A local average in the hard-core lattice gas on a two-dimensional net with coordination 3 and 6

The infinite net has sites A, B and C in each cell (x,y). The bonds are A–B(−1,0), A–C, A–C(0,−1), B–C, B–C(0,−1), C–C(0,1) and their translates, where a bare letter means cell 0. Each site holds n = 0 or 1 particles. The Boltzmann weight has a factor (1 − nᵢnⱼ) for each bond and (1/4)^nᵢ for each site. Bound ⟨nᵢ⟩ on site A, averaged over the lattice's symmetries, in any periodic Gibbs state.

Bounds are rounded outwards (lower ones down, upper ones up), and the gaps between them come from the printed numbers.

Averaging over lattice symmetries keeps a state Gibbs. In a Gibbs state any finite set of free sites has Boltzmann probabilities given its boundary (the Dobrushin–Lanford–Ruelle equations), but the boundary's distribution is unknown. So any quantity's average lies between its least and greatest conditional mean, and terms that average to zero by symmetry may be added to it first. The tables give these conditional means, with one boundary state for each distinct row of means, and in each ⟨X⟩ is the wanted average. Boundary states that break an exclusion, or leave the free sites no allowed state, cannot occur and are left out.

Let site 0 = A be free, with the boundary 1 = B(−1,0), 2 = C, 3 = C(0,−1). Take X = n₀ and Y = n₁. By symmetry ⟨X⟩ = ⟨Y⟩.
boundary | odds 0:1 | X | Y | X − (X − Y) | X − (1/6)(X − Y)
000 | 4:1 | 1/5 | 0 | 0 | 1/6
001 | 1:0 | 0 | 0 | 0 | 0
100 | 1:0 | 0 | 1 | 1.000 | 1/6
X − (X − Y) is least at 000 and 001, so ⟨X⟩ ≥ 0. X − (1/6)(X − Y) is greatest at 000 and 100, so ⟨X⟩ ≤ 1/6.

Let sites 0 = C(0,−1) and 1 = A be free, with the boundary 2 = A(0,−1), 3 = B(0,−1), 4 = B, 5 = C, 6 = C(0,−2), 7 = B(−1,0). Take X = n₁, Y = n₇, V = n₀ and W = n₅. By symmetry ⟨X⟩ = ⟨Y⟩ and ⟨V⟩ = ⟨W⟩.
boundary | odds 00:01:10 | X | Y | V | W | X − (6/41)(X − Y) − (5/41)(V − W) | X − (1/6)(X − Y)
000000 | 4:1:1 | 1/6 | 0 | 1/6 | 0 | 5/41 | 0.139
000001 | 4:0:1 | 0 | 1 | 1/5 | 0 | 5/41 | 1/6
000010 | 4:1:0 | 1/5 | 0 | 0 | 0 | 0.171 | 1/6
000011 | 1:0:0 | 0 | 1 | 0 | 0 | 0.146 | 1/6
000100 | 1:0:0 | 0 | 0 | 0 | 1 | 5/41 | 0
000101 | 1:0:0 | 0 | 1 | 0 | 1 | 0.268 | 1/6
X − (6/41)(X − Y) − (5/41)(V − W) is least at 000000, 000001 and 000100, so ⟨X⟩ ≥ 5/41. X − (1/6)(X − Y) is greatest at 000001, 000010 and two other rows, so ⟨X⟩ ≤ 1/6.

Let sites 0 = A, 1 = C and 2 = A(0,1) be free, with the boundary 3 = B(−1,0), 4 = C(0,−1), 5 = B, 6 = B(0,1), 7 = C(0,1), 8 = B(−1,1). Take X = (n₀ + n₂)/2, Y = (n₃ + n₈)/2, V = n₁ and W = (n₄ + n₇)/2. By symmetry ⟨X⟩ = ⟨Y⟩ and ⟨V⟩ = ⟨W⟩.
boundary | odds 000:001:010:100:101 | X | Y | V | W | X − (3/19)(X − Y) − (4/31)(V − W) | X − (1/6)(X − Y)
000000 | 16:4:4:4:1 | 5/29 | 0 | 4/29 | 0 | 0.12739 | 0.144
000001 | 4:0:1:1:0 | 1/12 | 1/2 | 1/6 | 0 | 0.128 | 0.153
000010 | 4:0:0:1:0 | 1/10 | 0 | 0 | 1/2 | 0.149 | 0.083
000011 | 4:0:0:1:0 | 1/10 | 1/2 | 0 | 1/2 | 0.228 | 1/6
000100 | 16:4:0:4:1 | 1/5 | 0 | 0 | 0 | 0.168 | 1/6
000101 | 4:0:0:1:0 | 1/10 | 1/2 | 0 | 0 | 0.163 | 1/6
010001 | 1:0:0:0:0 | 0 | 1/2 | 0 | 1/2 | 0.143 | 0.083
010010 | 1:0:0:0:0 | 0 | 0 | 0 | 1 | 0.129 | 0
010011 | 1:0:0:0:0 | 0 | 1/2 | 0 | 1 | 0.208 | 0.083
100001 | 4:0:1:0:0 | 0 | 1 | 1/5 | 0 | 0.132 | 1/6
100011 | 1:0:0:0:0 | 0 | 1 | 0 | 1/2 | 0.222 | 1/6
100101 | 1:0:0:0:0 | 0 | 1 | 0 | 0 | 0.158 | 1/6
110011 | 1:0:0:0:0 | 0 | 1 | 0 | 1 | 0.287 | 1/6
X − (3/19)(X − Y) − (4/31)(V − W) is least at 000000, so ⟨X⟩ ≥ 0.1273. X − (1/6)(X − Y) is greatest at 000011, 000100 and five other rows, so ⟨X⟩ ≤ 1/6.

Using every such identity gives a linear program for the boundary states' probabilities. Each row below adds one set of free sites, which replaces any that it contains. Gaps are relative to |⟨nᵢ⟩|, which is 0.142 at the last row's midpoint.
region added | unknowns | ⟨nᵢ⟩ ≥ | ⟨nᵢ⟩ ≤ | gap | time
each single site | 15 | 0.117 | 0.167 | 35% | 0.02 s
B(−1,0), A | 15 | 0.117 | 0.152 | 25% | 0.02 s
C(0,−1), A | 34 | 0.1360 | 0.1438 | 5.5% | 0.04 s
C, C(0,1) | 71 | 0.1381 | 0.1438 | 4.0% | 0.06 s
A, C, A(0,1) | 62 | 0.1385 | 0.1434 | 3.5% | 0.04 s
B(0,−1), C(0,−1), A | 83 | 0.1385 | 0.1434 | 3.5% | 0.07 s
A, B, C, A(0,1) | 89 | 0.1411 | 0.1434 | 1.6% | 0.07 s
A, B, C, A(0,1), B(0,1) | 65 | 0.1411 | 0.1434 | 1.6% | 0.04 s
A, B, C, A(1,0), A(0,1), B(0,1) | 117 | 0.14211 | 0.14280 | 0.49% | 0.1 s
A, B, C, A(1,0), A(0,1), B(0,1), A(1,1) | 83 | 0.14211 | 0.14280 | 0.49% | 0.06 s

In row 10, the range is [0.0000, 0.1815] from one region and its own symmetries alone, [0.1375, 0.1441] with identities between single sites and [0.1420, 0.1428] with those between pairs. The largest shifts, in total variation, that each neighbour alone can cause in a site's distribution sum to as much as 6×1/5 = 1.20, so Dobrushin's criterion does not apply. With the weight (1/4)^(nᵢ) changed to w^(nᵢ), row 10 gives [0.0743, 0.0745] at w = 1/10, [0.1083, 0.1087] at w = 1/6, [0.1880, 0.1896] at w = 2/5 and [0.2319, 0.2346] at w = 3/5.